Rabi-coupled bosons on the four-dimensional hypercubic lattice at filling 1

Each site of the infinite four-dimensional hypercubic lattice holds any number of bosons a and b, with n = n_a + n_b. A site has 8 neighbours.
H = −Σ_⟨ij⟩ K_ij + Σ u_i, with K_ij = a_i†a_j + b_i†b_j + h.c. and u = 30n_a(n_a − 1) + 30n_b(n_b − 1) − 30n_a n_b − 3(a†b + b†a).
Bound e, the lowest energy per site at mean density ⟨n⟩ = 1.

Bounds and percentage ranges are rounded outwards (lower ends down, upper ends up). Gaps and other percentages come from the printed numbers.

Anderson's bound writes H as a sum of overlapping cluster Hamiltonians h, each at least its lowest level. A chemical potential handles the density: replacing u by v = u + 16n shifts e by 16. Each h conserves N = Σ n, so small N can be diagonalized (levels at or near the minimum are rounded down, to certified floors). For the tail of large N, h is bounded by a sum of one-site floors, since ±K_ij ≤ n_i + n_j, and minimizing over the composition, with a†b + b†a ≤ n, gives u ≥ (15/2)n² − 33n.
A bond has h = −K₁₂ + (1/8)(v₁ + v₂). On |b, b⟩, |a, b⟩, |a, a⟩, |b², 0⟩, |ab, 0⟩, |a², 0⟩ (symmetrized) it is [4, −(3/8)√2, 0, −2, 0, 0; −(3/8)√2, 4, −(3/8)√2, 0, −2, 0; 0, −(3/8)√2, 4, 0, 0, −2; −2, 0, 0, 23/2, −(3/8)√2, 0; 0, −2, 0, −(3/8)√2, 1/4, −(3/8)√2; 0, 0, −2, 0, −(3/8)√2, 23/2]. For N = 0…6 the lowest levels are 0, 0.625, −0.6944, 0.082, −0.658, 2.53, 4.897. For whole n the floor is 0.9375n² − 3.125n ≥ 3n − 9.9375 on each end, so h ≥ 3N − 19.875, which is at least 1.125 from N = 7 on. So e ≥ −16 + 4 × (−0.6944) ≥ −18.778.

Trial states bound e from above. The best Gutzwiller product of one-site states that was found has probabilities P(0), P(1), … ≈ 0.413, 0.187, 0.387, 0.013, <0.001, … with |⟨a⟩| = 0.48 and |⟨b⟩| = 0.48. From its unrounded amplitudes, on-site energy −12.329 and hopping −3.728 give e ≤ −16.057. Products of clusters of 2 sites, holding 1/8 of the bonds, give −16.074. Those of 3 sites, holding 1/6 of the bonds, give −16.080.

In the table, a cluster's bonds first have equal weights within a class, each with its share of its ends. Then each u, n and bond gets its own weight. The chemical potential is optimized for every entry. Sectors up to the listed N are certified one by one, on symmetric states, which hold the lowest level by Perron–Frobenius. Gaps from the reweighted bounds to −16.080 are relative to T = 3.73, the size of the hopping energy in the cluster product.
clusters | sites | N ≤ | states in the largest sector | e ≥ (equal) | e ≥ (reweighted) | gap | seconds
bonds | 2 | 18 | 670 | −18.778 | −18.778 | 72% | 0.2
pairs of adjacent bonds | 3 | 11 | 2240 | −17.651 | −17.559 | 40% | 0.3
4-rings | 4 | 14 | 15534 | −17.287 | −17.287 | 32% | 1

At the optimum the 4-site cluster has N = 4, and P(n) ≈ 0.434, 0.138, 0.421, 0.007, <0.001, …, against 0.414, 0.185, 0.388, 0.013, <0.001, … in the cluster product. Thus −17.287 ≤ e ≤ −16.080, and the Gutzwiller bound is too high by 0.61% to 33% of T.

With the hopping scaled by s, using reweighted pairs of adjacent bonds:
s | e ≥ | Gutzwiller e ≤
1/4 | −15.336 (limited by the tail) | −15.199
1/2 | −15.775 | −15.199
3/4 | −16.528 | −15.330
5/4 | −18.805 | −17.122
3/2 | −20.209 | −18.380
2 | −23.330 | −21.239
As e is concave in s, the true hopping energy at s = 1 is at least (−23.33 + 16.08)/1 = −7.25 and at most (−16.08 + 15.336)/0.75 = −0.992.